A one-dimensional cluster ABC with contact forces

The real line holds one particle A of mass 2, one particle B of mass 5 and one particle C of mass 1. H = Σpᵢ²/2mᵢ + Σgᵢⱼδ(xᵢ − xⱼ) over three pairs (ħ = 1), where g(AB) = −4, g(AC) = −1 and g(BC) = 0. Is ABC stable, and where is the bottom E of its spectrum?

Decimal bounds, including those on the margin of stability, are rounded outwards (lower ones down, upper ones up). Percentages come from the printed bounds.

A pair of reduced mass μ has the cusp exp(−κ|x|), with κ = −μg: κ(AB) = 4 × 10/7 = 40/7, κ(AC) = 1 × 2/3 = 2/3 and κ(BC) = 0 × 5/6 = 0. So AB is bound at −½ × 40/7 × 4 = −80/7 and AC is bound at −½ × 2/3 × 1 = −1/3.

Hall–Post: the internal kinetic energy is the sum of the pairs' relative ones with weights (mᵢ + mⱼ)/8, and each weight divides that pair's energy. That gives E ≥ −(80/7)/(7/8) − (1/3)/(3/8) = −6152/441 ≥ −13.9502.

Barta: E is at least the least Hψ/ψ of any positive ψ. The product ψ of the three cusps cancels every δ, and decays in each gap at the rate a = Σκ of the pairs spanning it. With vᵢ = −∂ᵢ ln ψ/mᵢ, the three orderings up to reflection have
ordering | a | v | Hψ/ψ = −Σ½mv² | probability
ABC | 134/21, 2/3 | −67/21, 8/7, 2/3 | −4489/441 − 160/49 − 2/9 = −41/3 | 30/67
ACB | 134/21, 40/7 | −67/21, 2/3, 8/7 | −4489/441 − 2/9 − 160/49 = −41/3 | 7/134
BAC | 40/7, 2/3 | −8/7, 53/21, 2/3 | −160/49 − 2809/441 − 2/9 = −69/7 | 1/2
The least value, in ABC and ACB, proves E ≥ −41/3 ≥ −13.6667. The probabilities go as 1/Πa, and averaging gives E ≤ −247/21 ≤ −11.7619.

The v need not be a gradient. Squaring ∂ᵢ + mᵢvᵢ proves E ≥ −max Σ½mv² whenever the separation speeds of two neighbours, before and after their exchange, add up to at least −2g: 8 for AB, 2 for AC and 0 for BC. The optimum rounds to this, with v reversed and negated in mirror images.
ordering | v | Σ½mv²
ABC | −2.98, 1.04, 0.78 | 11.8886
ACB | −2.98, 0.78, 1.04 | 11.8886
BAC | −1.27, 2.71, 0.95 | 11.8276
In ABC, for instance, AB has 4.02 + 3.98 = 8 with BAC and BC has −0.26 + 0.26 = 0 with ACB. Hence E ≥ −11.8886.

For an upper bound, let the rate in a gap depend freely on the two groups that it separates: a = 6.1 for A–BC, 6.1 for B–AC and 0.81 for C–AB.
ordering | probability, rounded to sum to 1 | v | Σ½mv² | contacts Σga
ABC | 0.4689 | −3.05, 1.058, 0.81 | 12.43 | −24.4
ACB | 0.0622 | −3.05, 0, 1.22 | 13.02 | −6.1
BAC | 0.4689 | −1.22, 2.645, 0.81 | 11.05 | −24.4 − 0.81 = −25.21
The unrounded entries give E ≤ −11.8233, and sums of 3, 8 and 24 such functions give −11.8298, −11.8391 and −11.8397 (0.37 s).

Against E ≤ −11.8397, relative gaps are 18% for Hall–Post, 15% for Barta and 0.18% for the unrounded v, whose bound is −11.8612 (8 ms). Uncertified, the optimum's multipliers (and the trial state) give probability 0.480 (0.475) to ABC, 0.448 (0.460) to BAC and 0.072 (0.065) to ACB, while ⟨δ⟩ is 5.72 (5.72) for AB, 0.86 (0.80) for AC and 0.74 (0.75) for BC.

Thresholds are −80/7 for C + AB, −1/3 for B + AC and 0 for A + BC. So ABC is stable, by at least 0.4111 and at most 0.4327, against C + AB.